Ground state of 13 particles with the Yukawa repulsion exp(−r)/r on a ring torus

13 identical classical particles lie on the torus (ρ − 1.5)² + z² = 1 (ρ is the distance from the z axis). Each of the 78 pairs adds v = exp(−r)/r, with r the straight-line distance. Enclose the lowest energy E₀ over all configurations.

Bounds are rounded outwards (lower ones down, upper ones up). Gaps come from the printed bounds, and shares of the gap are rounded so that they add up.

The tangent in r² at r = 3.68 gives v ≥ 0.022892 − 0.0011844r² (rounded outwards). All points lie in a ball of squared radius 6.25, so Σ_pairs r² ≤ 1056.25, and E₀ ≥ 0.53. A regular 13-gon at ρ = 2.5 has the distances 1.197, 2.324, 3.316, 4.115, 4.675, 4.964. Unrounded, they give v = 0.2526, 0.04214, 0.01095, 0.003968, 0.001995, 0.001408, so E₀ ≤ 4.07.

The best of 600 numerical descents (point group C2), with its particles grouped by place on the meridian, and with distances and energies from the unrounded positions:
particles | ρ | z | azimuths φ (°) | nearest r | Σv within
6 | 1.67 to 2.41 | 0.42 to 0.99 | 0 81 148 202 260 312 | 1.77 to 1.92 | 0.43927
1 | 2.5 | 0 | 36 | 1.795 | 0
6 | 1.67 to 2.41 | −0.99 to −0.42 | 71 119 171 229 284 350 | 1.77 to 1.92 | 0.43927
Pairs between rows add 0.18449 (1 with 2), 1.11267 (1 with 3), 0.18449 (2 with 3). The total, verified and rounded up, gives E₀ ≤ 2.3602.

Let K(x, x′) = Σ_m K_m(s, s′) cos m(φ − φ′), s being the place on the meridian. If each K_m is a positive semidefinite form in a few functions of s, then Σ_ij K, with i = j included, is a sum of squares. Subtracting it and sharing the one-body terms among the pairs gives E₀ ≥ 78 min [v − 2K(x, x′) + W(x) + W(x′)] with W = −K(x, x)/12. With functions adapted to the trial configuration above, a semidefinite program picks K at sampled positions, and the minimum is then bounded rigorously on small cells that cover all positions. Its dual, the relaxed optimum, is a pair distribution that no configuration need have. The table gives its (uncertified) particle count and mean z in zones cut midway between the rows above. Gaps are relative to 13a|v′(a)| = 3.34, with a = 1.80 the median nearest distance.
functions for m = 0, 1, … | relaxed optimum | lower bound | gap | seconds
4 1 1 | 6.17 at 0.62, 0.04 at −0.02, 6.79 at −0.58 | 1.22 | 34% | 6.3
4 3 2 1 | 6.47 at 0.58, 0.05 at −0.03, 6.48 at −0.57 | 1.900 | 14% | 6.2
6 5 3 3 2 1 | 4.98 at 0.83, 3.05 at ≈0, 4.97 at −0.83 | 2.3155 | 1.3% | 7.9
8 7 5 5 4 3 2 2 1 | 5.36 at 0.81, 2.23 at 0.01, 5.41 at −0.8 | 2.3473 | 0.39% | 8.5
12 11 9 7 6 5 5 4 3 2 2 1 | 4.86 at 0.87, 3.27 at ≈0, 4.87 at −0.87 | 2.3509 | 0.28% | 17

Of the best kernel's gap of 0.0093 (with shares from unrounded values), 26% is the trial's Σ_ij K, led by m = 2 (13%) and m = 4 (7%). Passing from sampled positions to whole cells loses 13%, and the rest is pairs above the minimum.

In all, 2.3509 ≤ E₀ ≤ 2.3602, a gap of 0.28% against the tangent's 55%.